Classical Heisenberg spins on the kagome bilayer, with J₁, J₁′, J₂, J₃ and J₄′

The infinite kagome bilayer consists of the integer points (x, y, z) with z = 0 or 1, and x and y not both even, with metric R² = x² + xy + y² + z². Each site has a classical unit vector S in three dimensions, and H = Σ J Sᵢ·Sⱼ, counting each pair once, with couplings labelled by symmetry class.

class | R² | example | pairs per site
1 | 1 | (1,0,0) to (0,1,0), Δz = 0 | 2
1′ | 1 | (1,0,0) to (1,0,1), Δz = ±1 | 1/2
2 | 2 | (0,1,0) to (1,0,1) | 2
3 | 3 | (−1,0,0) to (0,1,0) | 2
4′ | 4 | (0,1,0) to (2,1,0), a site at its midpoint | 2

Bound the ground-state energy per site, E₀, for (J₁, J₁′, J₂, J₃, J₄′) = (−3, 2, 1, 1, 1), (4, −2, −1, 1, 2), (20, −11, 21, −20, −15) and (6, −1, 1, 1, 1).

Decimal bounds are rounded outwards (lower ones down, upper ones up). The field that saturates the spins is rounded up, and gaps come from the printed bounds.

The Luttinger–Tisza method relaxes |S| = 1 on every site to ⟨|S|²⟩ = 1 on average. The energy is then a quadratic form in Fourier modes, so E₀ ≥ min λ(k), where λ is the lowest eigenvalue of Λ = ½ Σ J e^(ik·r), summed over the separations r from one sublattice to another. Here k·r = ux + vy, and the sublattices are those of (0,1,0), (1,0,0), (0,1,1), (1,0,1), (1,1,0) and (1,1,1). The nonzero upper entries are
Λ₁₁ = Λ₃₃ = J₄′(cos 2u + cos(2u−2v))
Λ₁₂ = Λ₃₄ = J₁ cos(u−v) + J₃ cos(u+v)
Λ₁₃ = Λ₂₄ = Λ₅₆ = (1/2)J₁′
Λ₁₄ = Λ₂₃ = J₂ cos(u−v)
Λ₁₅ = Λ₃₆ = J₁ cos u + J₃ cos(u−2v)
Λ₁₆ = Λ₃₅ = J₂ cos u
Λ₂₂ = Λ₄₄ = J₄′(cos(2u−2v) + cos 2v)
Λ₂₅ = Λ₄₆ = J₁ cos v + J₃ cos(2u−v)
Λ₂₆ = Λ₄₅ = J₂ cos v
Λ₅₅ = Λ₆₆ = J₄′(cos 2u + cos 2v)

Symmetric points of the zone, with some exact eigenvalues, are:
k₁ = (0°, 0°): (J₁′ + 4J₄′ − 2J₁ − 2J₂ − 2J₃)/2 (×2), (2J₂ + 4J₄′ − 2J₁ − J₁′ − 2J₃)/2 (×2), (4J₁ − J₁′ − 4J₂ + 4J₃ + 4J₄′)/2, (4J₁ + J₁′ + 4J₂ + 4J₃ + 4J₄′)/2
k₂ = (90°, 0°): (−J₁′ − 4J₄′)/2, (J₁′ − 4J₄′)/2, (2J₁ − J₁′ − 2J₂ − 2J₃)/2, (J₁′ + 2J₃ − 2J₁ − 2J₂)/2, (2J₁ + J₁′ + 2J₂ − 2J₃)/2, (2J₂ + 2J₃ − 2J₁ − J₁′)/2
k₃ = (−60°, 60°): (J₁ − J₁′ − J₂ − 2J₃ − 2J₄′)/2 (×2), (J₁ + J₁′ + J₂ − 2J₃ − 2J₄′)/2 (×2), (J₁′ + 4J₃ − 2J₁ − 2J₂ − 2J₄′)/2, (2J₂ + 4J₃ − 2J₁ − J₁′ − 2J₄′)/2

For (−3, 2, 1, 1, 1), in terms of each class's mean C = ⟨Sᵢ·Sⱼ⟩, the energy per site is E = −6C₁ + C₁′ + 2C₂ + 2C₃ + 2C₄′ ≥ −13. A squared sum of the spins a, b, c, … of a cluster is never negative, and averaging it over the cluster's symmetry images constrains these means. Brackets give the classes of its pairs. Elaborate squares can do better than simple ones, but are listed only where they match the best bound from λ.
On the 4-site cluster a (1,0,0), b (0,1,0), c (1,1,0), d (2,1,0) [ab, ac, bc, cd in class 1; ad in 3; bd in 4′], L₁ = ⟨|a + b − 2c + d|²⟩ = 7 − 10C₁ + 2C₃ + 2C₄′ ≥ 0.
On the tetrahedron a (1,0,0), b (0,1,0), c (2,1,0), d (1,1,1) [ab in 1; ad, bd, cd in 2; ac in 3; bc in 4′], L₂ = ⟨|a + b + c + 2d|²⟩ = 7 + 2C₁ + 12C₂ + 2C₃ + 2C₄′ ≥ 0.
On a (1,0,0), b (0,1,0), c (1,1,0), d (2,1,0), e (1,2,0) [ab, ac, bc, cd, ce, de in 1; ad, be in 3; ae, bd in 4′], ⟨|a + b − 2c + d + e|²⟩ = 8 − 12C₁ + 4C₃ + 4C₄′, so L₃ = 2 − 3C₁ + C₃ + C₄′ ≥ 0. So E + 13/2 = (1/3)L₁ + (1/6)L₂ + L₃ + (1 + C₁′) ≥ 0.
In floating point, λ = −5, −6, −5 at the symmetric points. The least found is −49/8, at k = (75.2°, 30.6°). A grid of N steps along each reciprocal period misses at most B(2π/N)²/8, where B sums bounds on Λ's second derivatives in those phases. With B = 9, the grids N = 8, 64, 8192 (refined only where needed, in interval arithmetic) have the least λ = −6.1247, −6.1250, −49/8, and so prove E₀ ≥ −6.82, −6.136, −6.1251, in 20 s. The eigenvector there would need |S|² = (0.73, 1.33, 0.73, 1.33, 0.94, 0.94) on the sublattices.
Coplanar spins at azimuth k·r + φ on the site at r (one φ for each sublattice), with k = (70.1°, 35°), φ = (0°, 0°, 180°, 180°, 0°, 180°), all at polar angle 90° (as whenever none is given), have C = (0.659227, −1, −0.659227, 0.159102, −0.029175) and E ≤ −6.0139. Noncoplanar spins, optimized in the 30-site cell with periods (2,2,0), (−4,6,0) (directions not listed), have C = (0.62621, −1, −0.62621, 0.04806, −0.06054) and E ≤ −6.0346. So −6.1251 ≤ E₀ ≤ −6.0346. Relative to the size of the upper bound, the gaps were 115% (bonds), 7.7% (squares) and 1.5% (Luttinger–Tisza). The lower bound used only ⟨|S|²⟩ = 1, so it holds for every mode. The uniform mode has eigenvalue 1, so at magnetization M, E ≥ −6.1251 + 7.1251M², and a field h ≥ 14.26, which adds −hM, saturates the spins.

For (4, −2, −1, 1, 2), E = 8C₁ − C₁′ − 2C₂ + 2C₃ + 4C₄′ ≥ −17.
On a (1,0,0), b (0,1,0), c (1,1,0), d (1,0,1), e (0,1,1), f (1,1,1) [ab, ac, bc, de, df, ef in 1; ad, be, cf in 1′; ae, af, bd, bf, cd, ce in 2], ⟨|a + b + c − d − e − f|²⟩ = 6 + 12C₁ − 6C₁′ − 12C₂, so L₄ = 1 + 2C₁ − C₁′ − 2C₂ ≥ 0.
On a (2,−1,0), b (1,0,0), c (−1,1,0), d (0,1,0), e (1,1,0), f (1,2,0) [ab, bd, be, cd, de, ef in 1; ae, bc, df in 3; ad, bf, ce in 4′; ac, af, cf in a further class 6, with R² = 7], ⟨|a + b + c + d + e + f|²⟩ = 6 + 12C₁ + 6C₃ + 6C₄′ + 6C₆, so 1 + 2C₁ + C₃ + C₄′ + C₆ ≥ 0. On a (0,−1,0), b (1,−1,0), c (2,−1,0), d (−1,0,0), e (1,0,0), f (0,1,0), g (1,1,0) [ab, ad, bc, be, ce, ef, eg, fg in 1; ae, bd, bf, cg, df in 3; ac, bg, cf in 4′; af, de in a further class 4″, with R² = 4; ag, cd, dg in 6], ⟨|a + b + 2c − d + e + f + g|²⟩ = 10 + 16C₁ + 4C₃ + 10C₄′ − 4C₆, so 5 + 8C₁ + 2C₃ + 5C₄′ − 2C₆ ≥ 0. Adding these two with weights 2 and 1 cancels C₆ and leaves L₅ = 7 + 12C₁ + 4C₃ + 7C₄′ ≥ 0. So E + 5 = L₄ + (1/2)L₅ + (1/2)(1 + C₄′) ≥ 0.
Here λ = −1, −5, −4 at the symmetric points. The least found is −5, at k₂.
Coplanar spins with k = (60°, −60°), φ = (0°, 0°, 180°, 180°, 180°, 0°) have C = (−1/2, −1, 1/2, 1, −1/2) and E = −4. Noncoplanar spins, optimized in the 24-site cell with periods (4,0,0), (0,4,0) (directions not listed), have C = (0, 1, 0, 0, −1) and E = −5. So E₀ = −5. The gaps were 240% (bonds) and 0 (squares).

For (20, −11, 21, −20, −15), E = 40C₁ − (11/2)C₁′ + 42C₂ − 40C₃ − 30C₄′ ≥ −315/2.
On the rectangle a (1,0,0), b (0,1,0), c (2,1,0), d (1,2,0) [ab, cd in 1; ac, bd in 3; ad, bc in 4′], ⟨|a + b − c − d|²⟩ = 4 + 4C₁ − 4C₃ − 4C₄′, so L₆ = 1 + C₁ − C₃ − C₄′ ≥ 0.
On the square a (1,0,0), b (0,1,0), c (1,0,1), d (0,1,1) [ab, cd in 1; ac, bd in 1′; ad, bc in 2], ⟨|a − b − c + d|²⟩ = 4 − 4C₁ − 4C₁′ + 4C₂, so L₇ = 1 − C₁ − C₁′ + C₂ ≥ 0.
On the tetrahedron a (1,0,0), b (0,1,0), c (1,0,1), d (1,1,1) [ab, cd in 1; ac in 1′; ad, bc, bd in 2], ⟨|a + 2b + c + 2d|²⟩ = 10 + 8C₁ + 2C₁′ + 16C₂, so L₈ = 5 + 4C₁ + C₁′ + 8C₂ ≥ 0. So E + 143/2 = 30L₆ + (22/3)L₇ + (13/3)L₈ + (5/2)(1 − C₁′) + 10(1 − C₃) ≥ 0.
Here λ = −133/2, −133/2, −143/2 at the symmetric points. The least found is −143/2, at k₃.
Coplanar spins with k = (60°, −60°), φ = (0°, 0°, 0°, 0°, 180°, 180°) have C = (−1/2, 1, −1/2, 1, −1/2) and E = −143/2. So E₀ = −143/2. The gaps were 120% (bonds) and 0 (squares).

For (6, −1, 1, 1, 1), E = 12C₁ − (1/2)C₁′ + 2C₂ + 2C₃ + 2C₄′ ≥ −37/2.
On (1,0,0), (0,1,0), (1,1,1) [ab in 1; ac, bc in 2], L₉ = ⟨|a + b + c|²⟩ = 3 + 2C₁ + 4C₂ ≥ 0.
On the sites of L₃, ⟨|a + b + 2c + d + e|²⟩ = 8 + 20C₁ + 4C₃ + 4C₄′, so L₁₀ = 2 + 5C₁ + C₃ + C₄′ ≥ 0. So E + 13/2 = (1/6)L₆ + (1/2)L₉ + (13/6)L₁₀ + (1/2)(1 − C₁′) ≥ 0.
Here λ = −13/2, −13/2, −13/2 at the symmetric points. The least found is −13/2, at every k sampled.
Coplanar spins with k = (0°, 0°), φ = (0°, 120°, 0°, 120°, −120°, −120°) have C = (−1/2, 1, −1/2, −1/2, 1) and E = −13/2. So E₀ = −13/2. The gaps were 185% (bonds) and 0 (squares).